Quantum bond vibrations in a C₁₈H₁₂ skeleton with one five-membered ring, two six-membered rings and one seven-membered ring

In a Su–Schrieffer–Heeger model without Coulomb terms, 18 π electrons in all, each of spin ½, move on 18 carbon atoms, bonded along 1–2–3–4–5–6–7–8–9–10–11–12–13–14–1, 4–12, 6–11, 7–18–17–16–15–8. The one-electron matrix h has −t on each of the 21 bonds, and each t is the coordinate of its own untruncated oscillator, with the potential (t − 1)²/κ and the quantum ω. In units of an unstrained bond's hopping, κ = 0.6 and ω = 0.2. Enclose the ground energy E, counted from the free oscillators' zero-point energy.

Bounds are rounded outwards (lower ones down, upper ones up), and both terms of a bond's energy are rounded so as to lower it. The tables' gaps come from the printed numbers.

At t = 1, det(x + h) = x¹⁸ − 21x¹⁶ + 180x¹⁴ − 2x¹³ − 820x¹² + 22x¹¹ + 2165x¹⁰ − 86x⁹ − 3385x⁸ + 146x⁷ + 3070x⁶ − 102x⁵ − 1511x⁴ + 18x³ + 347x² + 4x − 25. The occupied Hückel levels are −2.524, −2.138, −1.716, −1.509, −1.328, −1.243, −0.942, −0.701, −0.330, which before rounding give −24.858. A Lewis structure that doubles 1–14, 2–3, 4–5, 6–11, 7–18, 8–15, 9–10, 12–13, 16–17, at t = 1.6, gives E ≤ −9·2.6 = −23.4.

At any geometry the electrons' energy is at least −tr|X|, with X = h − μ, and tr|X| ≤ tr(A + XA⁻¹X)/2 for every matrix A > 0. That is quadratic in the t's, so H lies above a set of softened harmonic oscillators. For μ = 0 and a diagonal A, each atom adds −A/2. A bond gains −ct², with c the mean of 1/A on its two atoms, and its ground energy is −c/(1 − κc) + (ω/2)(√(1 − κc) − 1).
A = 2.1, as in McClelland's bound, gives E ≥ −18·1.05 − 21(0.6667 + 0.0155) = −33.2262. Better, take A = 2 on the twelve atoms with two bonds and 2.4 on the six atoms with three bonds:
eight bonds of type 2–2: c = 1/2, 1 − κc = 7/10, energy −0.7143 − 0.0164
eight bonds of type 2–3: c = 11/24, 1 − κc = 29/40, energy −0.6322 − 0.0149
five bonds of type 3–3: c = 5/12, 1 − κc = 3/4, energy −0.5556 − 0.0134
So E ≥ −(12·2 + 6·2.4)/2 − 8·0.7307 − 8·0.6471 − 5·0.569 = −33.0674.

From above, relaxing the bonds to t = 1 + κp, with p the bond order, moves the levels to −3.36, −2.89, −2.36, −2.08, −1.84, −1.66, −1.29, −0.97, −0.50, at an elastic cost of 4.526. From the unrounded levels, that determinant gives E ≤ −29.370, and mixing in states with one phonon and one electron–hole pair gives E ≤ −29.489 (30 ms). The unrounded levels' HOMO–LUMO gap goes from 0.718 to 1.051. The tables give upper minus lower bound relative to the upper bound's gain over Hückel, here 4.631. The choice A = |X|, with μ at the Fermi level, makes the inequality exact at one geometry. At the relaxed one its diagonal is 1.76, 1.81, 1.73, 2.09, 1.68, 2.08, 2.10, 2.13, 1.77, 1.81, 2.05, 2.03, 1.74, 1.80, 1.80, 1.86, 1.85, 1.81. The first two rows are worked above, and each later bound is a separate certificate with a full matrix A.
A | E ≥ | gap
a number | −33.2262 | 81%
by number of bonds | −33.0674 | 77%
|X| with every t ≈ 1.35 | −29.967 | 10%
|X| at the relaxed geometry | −29.892 | 8.7%
optimized (40 ms) | −29.874 | 8.3%

At the relaxed geometry the comparison potential touches the true one and is convex, so for classical nuclei that geometry is the global minimum (to 10⁻⁶ in energy). The optimized A leaves frequencies of 0.63 to 0.87 times ω. Against the determinant it loses 0.504, 3.0% of that in the potential's minimum and 97.0% in zero-point energy, while the phonon admixture gains 0.119. Uncertified:
bonds | Hückel p | relaxed t | mean t in the lower bound
1–2, 16–17 | 0.62 | 1.36 | 1.36
1–14 | 0.66 | 1.41 | 1.39
2–3 | 0.68 | 1.42 | 1.41
3–4 | 0.56 | 1.33 | 1.32
4–5, 12–13 | 0.62 | 1.39 | 1.37
4–12 | 0.41 | 1.23 | 1.24
5–6, 7–18 | 0.59 | 1.35 | 1.35
6–7 | 0.46 | 1.27 | 1.27
6–11 | 0.53 | 1.33 | 1.32
7–8 | 0.54 | 1.34 | 1.33
8–9 | 0.51 | 1.29 | 1.29
8–15 | 0.57 | 1.34 | 1.34
9–10 | 0.75 | 1.47 | 1.45
10–11 | 0.54 | 1.31 | 1.31
11–12 | 0.51 | 1.30 | 1.29
13–14 | 0.63 | 1.37 | 1.37
15–16 | 0.71 | 1.43 | 1.42
17–18 | 0.70 | 1.43 | 1.42

one change | range of relaxed t | E ≥, relaxed A | E ≥, optimized A | E ≤ | gap
ω = 0.03 | as above | −29.449 | −29.449 | −29.390 | 1.3%
ω = 0.3 | as above | −30.152 | −30.114 | −29.540 | 12%
ω = 0.5 | as above | −30.672 | −30.578 | −29.630 | 20%
ω = 1 | as above | −31.972 | −31.665 | −29.807 | 38%
κ = 0.1 | 1.04 to 1.08 | −25.710 | −25.709 | −25.634 | 9.7%
κ = 0.2 | 1.08 to 1.15 | −26.555 | −26.552 | −26.408 | 9.3%
κ = 0.3 | 1.12 to 1.23 | −27.395 | −27.389 | −27.180 | 9.0%
κ = 1.2 | 1.41 to 1.96 | −34.835 | −34.779 | −34.101 | 7.3%
κ = 1.5 | 1.48 to 2.22 | unstable | −37.222 | −36.421 | 6.9%